Density-matrix bounds for LiSeH as Li–Se–H bends, (6e, 8o)

The model geometry is Cs, with these bond lengths in Å: Li–Se 2.27; Se–H 1.47. Angle: H–Se–Li 91°. From there the angle Li–Se–H is set to θ = 75°, 90°, 105°, 120°, 135°, 150°, 165° and 180°. At each point H is the Coulomb Hamiltonian of 6 electrons in the 8 natural orbitals of a ¹A′ CASSCF/cc-pVDZ solution, with 16 inner orbitals (12 a′, 4 a″) kept full. This finite model is defined by its integrals in double precision, and its lower bounds say nothing about the continuum.

Orbitals at 90° (Cs labels; main atomic weights; outer means beyond the valence shells):
1 (a″): Se 4pπ
2 (a′): on Se; Se 4p 80%, H 1s 9%
3 (a′): σ(Se–H); Se 4p 62%, H 1s 31%
4 (a′): σ*(Se–H); H 1s 44%, Se 4p 41%
5 (a″), 6 (a′), 7 (a′), 8 (a′): outer Se d

E(θ) is H's lowest singlet eigenvalue, in millihartree (mEh) from −2407.886 hartree. The correlation energy will mean its depth below the restricted Hartree–Fock solution of H that is reached from Φ, the closed-shell determinant of these orbitals with most weight in that state. How do the lower bounds hold up along this path, and do MP2 or coupled cluster fall below them?

Energy bounds are rounded outwards (lower ones down, upper ones up), and MP2, CCSD and CCSD(T) energies towards E. The bounds' gaps, and the percentages that follow, come from the printed numbers.

⟨H⟩ is linear in the one- and two-electron density matrices (the moments), so its minimum under conditions that every state obeys is a lower bound, here certified in interval arithmetic. The minimizing moments are called the optimum. With annihilators a, occupations n = a†a and their total N, ⟨B†B⟩ ≥ 0 for any linear combination B of monomials aa (D), a†a† (Q) or a†a (G). For aaa (T1) or a†aa (T2), the three-electron terms cancel in ⟨B†B + BB†⟩ ≥ 0. The moments are spin-invariant, and obey the sum rules ⟨X(N − 6)⟩ = ⟨XS_z⟩ = 0 for X = 1 or a†a.

Full CI gives the trial state Ψ (¹A′), which is numerically exact, so the gaps below are the lower bounds' own slack.
θ | natural occupations | weight of Φ | correlation energy | E ≤
75° | 1.98 1.97 1.96 0.04 0.02 0.02 0.01 0.01 | 0.95 | 65.6 | −64.644
90° | 1.98 1.97 1.96 0.04 0.02 0.02 0.01 0.01 | 0.95 | 65.2 | −65.878
105° | 1.98 1.97 1.96 0.04 0.02 0.02 0.01 0.01 | 0.96 | 64.6 | −64.289
120° | 1.98 1.97 1.96 0.04 0.02 0.02 0.01 0.01 | 0.96 | 64.1 | −60.109
135° | 1.98 1.97 1.96 0.04 0.02 0.02 0.01 0.01 | 0.96 | 63.6 | −54.178
150° | 1.98 1.97 1.96 0.04 0.02 0.02 0.01 0.01 | 0.96 | 62.9 | −47.877
165° | 1.98 1.97 1.96 0.04 0.02 0.02 0.01 0.01 | 0.96 | 61.9 | −42.761
180° | 1.98 1.97 1.96 0.04 0.01 0.01 0.01 0.01 | 0.96 | 61.0 | −40.269

Lower bounds, with each gap as a share of the correlation energy:
θ | DQ | DQG | DQG+T1 | DQG+T1+T2
75° | −289 (342%) | −74.11 (14%) | −69.25 (7.0%) | −64.808 (0.25%)
90° | −284 (335%) | −75.21 (14%) | −70.47 (7.0%) | −66.035 (0.24%)
105° | −277 (329%) | −73.50 (14%) | −68.90 (7.1%) | −64.440 (0.23%)
120° | −269 (326%) | −69.24 (14%) | −64.78 (7.3%) | −60.256 (0.23%)
135° | −260 (324%) | −63.29 (14%) | −58.93 (7.5%) | −54.322 (0.23%)
150° | −251 (323%) | −57.00 (15%) | −52.69 (7.7%) | −48.019 (0.23%)
165° | −241.9 (322%) | −51.85 (15%) | −47.57 (7.8%) | −42.898 (0.22%)
180° | −229.5 (310%) | −48.73 (14%) | −44.94 (7.7%) | −40.393 (0.20%)
mean seconds | 0.2 | 0.4 | 0.8 | 6.2

Next is the DQG optimum, uncertified. An eigenvalue is the least value of a condition's mean square over B with coefficients of norm 1 (– if above −10⁻⁵).
θ | DQG gap | largest difference from Ψ's occupations | T1 eigenvalue | T2 eigenvalue | gap closed by T1
75° | 9.466 | 0.0094 | −0.0072 | −0.012 | 51%
90° | 9.332 | 0.0090 | −0.0068 | −0.011 | 51%
105° | 9.211 | 0.0086 | −0.0065 | −0.010 | 50%
120° | 9.131 | 0.0083 | −0.0062 | −0.0098 | 49%
135° | 9.112 | 0.0081 | −0.0060 | −0.0094 | 48%
150° | 9.123 | 0.0081 | −0.0060 | −0.0091 | 47%
165° | 9.089 | 0.0081 | −0.0059 | −0.0089 | 47%
180° | 8.461 | 0.0075 | −0.0057 | −0.0094 | 45%

At 75°, where the DQG gap is largest in mEh, Ψ has the leading weights |22200000⟩ 0.954, |22020000⟩ 0.0089, |21110010⟩ 0.0034 (digits are occupations of that point's natural orbitals, in order). The DQG optimum violates T1, for example on orbitals 1 [Se 4pπ], 2 [on Se], 3 [σ(Se–H)] and 5, 7 [outer Se d]. Take B₁ = a₅↑a₃↑a₂↑ and B₂ = a₇↑a₂↑a₁↑ (braces are anticommutators).
rounded mean of | Ψ | DQG
{B₁†, B₁} = n₂↑n₃↑n₅↑ + (1−n₂↑)(1−n₃↑)(1−n₅↑) = 1 − n₂↑ − n₃↑ − n₅↑ + n₂↑n₃↑ + n₂↑n₅↑ + n₃↑n₅↑ | 0.0063 | 0.0071
{B₂†, B₂} = n₁↑n₂↑n₇↑ + (1−n₁↑)(1−n₂↑)(1−n₇↑) | 0.0018 | −0.0007
{B₁†, B₂} = −[n₂↑ + (1−n₂↑)]a†₃↑a†₅↑a₇↑a₁↑ = −a†₃↑a†₅↑a₇↑a₁↑ | 0.0022 | 0.0040
The last column's −0.0007 for B₂ is already impossible, and the cross term makes it worse. For B = B₁ − 2B₂, ⟨B†B + BB†⟩ = 0.0071 − 4×0.0007 − 4×0.0040 = −0.0117, against 0.0047 in Ψ. Alone, this 2×2 block gives E ≥ −73.94, closing 1.8% of the gap.

That optimum also violates T2, for example on orbitals 1 [Se 4pπ], 2 [on Se], 3 [σ(Se–H)], 4 [σ*(Se–H)] and 5, 7 [outer Se d]. Take B₁ = a†₁↑a₄↑a₂↑, B₂ = a†₅↑a₇↑a₄↑ and B₃ = a†₁↑a₄↑a₃↑.
rounded mean of | Ψ | DQG
{B₁†, B₁} = (1−n₁↑)n₂↑n₄↑ + n₁↑(1−n₂↑)(1−n₄↑) = n₁↑ − n₁↑n₂↑ − n₁↑n₄↑ + n₂↑n₄↑ | 0.0102 | 0.0108
{B₂†, B₂} = n₄↑(1−n₅↑)n₇↑ + (1−n₄↑)n₅↑(1−n₇↑) | 0.0103 | 0.0082
{B₃†, B₃} = (1−n₁↑)n₃↑n₄↑ + n₁↑(1−n₃↑)(1−n₄↑) | 0.0069 | 0.0033
{B₁†, B₂} = −[n₄↑ + (1−n₄↑)]a†₂↑a†₅↑a₇↑a₁↑ = −a†₂↑a†₅↑a₇↑a₁↑ | 0.0014 | 0.0025
{B₁†, B₃} = [(1−n₁↑)n₄↑ − n₁↑(1−n₄↑)]a†₂↑a₃↑ = −(n₁↑ − n₄↑)a†₂↑a₃↑ | −0.0033 | −0.0045
{B₂†, B₃} = −[n₄↑ + (1−n₄↑)]a†₁↑a†₇↑a₅↑a₃↑ = −a†₁↑a†₇↑a₅↑a₃↑ | 0.0022 | 0.0040
For B = B₁ − B₂ + 2B₃, the last column gives ⟨B†B + BB†⟩ = 0.0108 + 0.0082 + 4×0.0033 − 2×0.0025 − 4×0.0045 − 4×0.0040 = −0.0068, against 0.0233 in Ψ. Alone, this 3×3 block gives E ≥ −74.07, closing 0.4% of the gap.

At 90°, Ψ has the leading weights |22200000⟩ 0.955, |22020000⟩ 0.0095, |21110010⟩ 0.0036. The DQG optimum violates T1, for example on orbitals 1 [Se 4pπ], 2 [on Se], 3 [σ(Se–H)] and 5, 7 [outer Se d]. Take B₁ = a₅↑a₃↑a₂↑ and B₂ = a₇↑a₂↑a₁↑.
rounded mean of | Ψ | DQG
{B₁†, B₁} = n₂↑n₃↑n₅↑ + (1−n₂↑)(1−n₃↑)(1−n₅↑) = 1 − n₂↑ − n₃↑ − n₅↑ + n₂↑n₃↑ + n₂↑n₅↑ + n₃↑n₅↑ | 0.0061 | 0.0068
{B₂†, B₂} = n₁↑n₂↑n₇↑ + (1−n₁↑)(1−n₂↑)(1−n₇↑) | 0.0024 | 0.0004
{B₁†, B₂} = −[n₂↑ + (1−n₂↑)]a†₃↑a†₅↑a₇↑a₁↑ = −a†₃↑a†₅↑a₇↑a₁↑ | −0.0025 | −0.0045
In the last column the cross term's size exceeds the Cauchy–Schwarz limit √(0.0068×0.0004) = 0.0016. For B = B₁ + 2B₂, ⟨B†B + BB†⟩ = 0.0068 + 4×0.0004 − 4×0.0045 = −0.0096, against 0.0057 in Ψ. Alone, this 2×2 block gives E ≥ −75.09, closing 1.3% of the gap.

That optimum also violates T2, for example on orbitals 1 [Se 4pπ], 2 [on Se], 3 [σ(Se–H)], 4 [σ*(Se–H)] and 5, 7 [outer Se d]. Take B₁ = a†₁↑a₄↑a₂↑, B₂ = a†₅↑a₇↑a₄↑ and B₃ = a†₁↑a₄↑a₃↑.
rounded mean of | Ψ | DQG
{B₁†, B₁} = (1−n₁↑)n₂↑n₄↑ + n₁↑(1−n₂↑)(1−n₄↑) = n₁↑ − n₁↑n₂↑ − n₁↑n₄↑ + n₂↑n₄↑ | 0.0105 | 0.0108
{B₂†, B₂} = n₄↑(1−n₅↑)n₇↑ + (1−n₄↑)n₅↑(1−n₇↑) | 0.0104 | 0.0081
{B₃†, B₃} = (1−n₁↑)n₃↑n₄↑ + n₁↑(1−n₃↑)(1−n₄↑) | 0.0065 | 0.0032
{B₁†, B₂} = −[n₄↑ + (1−n₄↑)]a†₂↑a†₅↑a₇↑a₁↑ = −a†₂↑a†₅↑a₇↑a₁↑ | 0.0013 | 0.0023
{B₁†, B₃} = [(1−n₁↑)n₄↑ − n₁↑(1−n₄↑)]a†₂↑a₃↑ = −(n₁↑ − n₄↑)a†₂↑a₃↑ | 0.0030 | 0.0045
{B₂†, B₃} = −[n₄↑ + (1−n₄↑)]a†₁↑a†₇↑a₅↑a₃↑ = −a†₁↑a†₇↑a₅↑a₃↑ | −0.0025 | −0.0045
For B = B₁ − B₂ − 2B₃, the last column gives ⟨B†B + BB†⟩ = 0.0108 + 0.0081 + 4×0.0032 − 2×0.0023 − 4×0.0045 − 4×0.0045 = −0.0089, against 0.0223 in Ψ. Alone, this 3×3 block gives E ≥ −75.14, closing 0.8% of the gap.

At 180°, Ψ has the leading weights |22200000⟩ 0.960, |22020000⟩ 0.012, |11201100⟩ 0.0038. The DQG optimum violates T2, for example on orbitals 2 [Se 4pπ], 3 [σ(Se–H)], 4 [σ*(Se–H)] and 7 [outer Se d]. Take B₁ = a†₃↓a₇↓a₃↑ and B₂ = a†₂↑a₄↑a₃↑.
rounded mean of | Ψ | DQG
{B₁†, B₁} = n₃↑(1−n₃↓)n₇↓ + (1−n₃↑)n₃↓(1−n₇↓) = n₃↓ − n₃↑n₃↓ + n₃↑n₇↓ − n₃↓n₇↓ | 0.0050 | 0.0019
{B₂†, B₂} = (1−n₂↑)n₃↑n₄↑ + n₂↑(1−n₃↑)(1−n₄↑) | 0.0051 | 0.0005
{B₁†, B₂} = −[n₃↑ + (1−n₃↑)]a†₂↑a†₇↓a₄↑a₃↓ = −a†₂↑a†₇↓a₄↑a₃↓ | 0.0025 | 0.0029
In the last column the cross term's size exceeds the Cauchy–Schwarz limit √(0.0019×0.0005) = 0.0010. For B = B₁ − B₂, ⟨B†B + BB†⟩ = 0.0019 + 0.0005 − 2×0.0029 = −0.0034, against 0.0051 in Ψ. Alone, this 2×2 block, the better of two tried, gives E ≥ −48.58, closing 1.8% of the gap.

MP2, CCSD (iterated from the CISD amplitudes) and CCSD(T) are floating-point values for the same H, on the restricted Hartree–Fock solution that Φ relaxes to.
θ | HOMO–LUMO gap (hartree) | MP2 | CCSD | CCSD(T)
75° | 0.64 | −52.0 | −64.23 | −64.480
90° | 0.64 | −53.1 | −65.47 | −65.722
105° | 0.64 | −51.4 | −63.89 | −64.139
120° | 0.63 | −47.2 | −59.72 | −59.964
135° | 0.62 | −41.3 | −53.78 | −54.036
150° | 0.62 | −35.1 | −47.48 | −47.737
165° | 0.61 | −30.1 | −42.36 | −42.624
180° | 0.61 | −27.9 | −39.93 | −40.151
All the values shown lie above the upper bounds, and so above E.

One point's lower bound and another's upper bound enclose E(180°) − E(90°), which the trial energies put at 25.609.
conditions | at least | at most | width over that
DQG | −48.73 − (−65.878) = 17.148 | −40.269 − (−75.21) = 34.941 | 69%
DQG+T1 | −44.94 − (−65.878) = 20.938 | −40.269 − (−70.47) = 30.201 | 36%
DQG+T1+T2 | −40.393 − (−65.878) = 25.485 | −40.269 − (−66.035) = 25.766 | 1.1%
DQG+T1+T2 proves that 90° is the lowest of these points in this orbital space, whereas DQG+T1 cannot rule out 75° or 105°.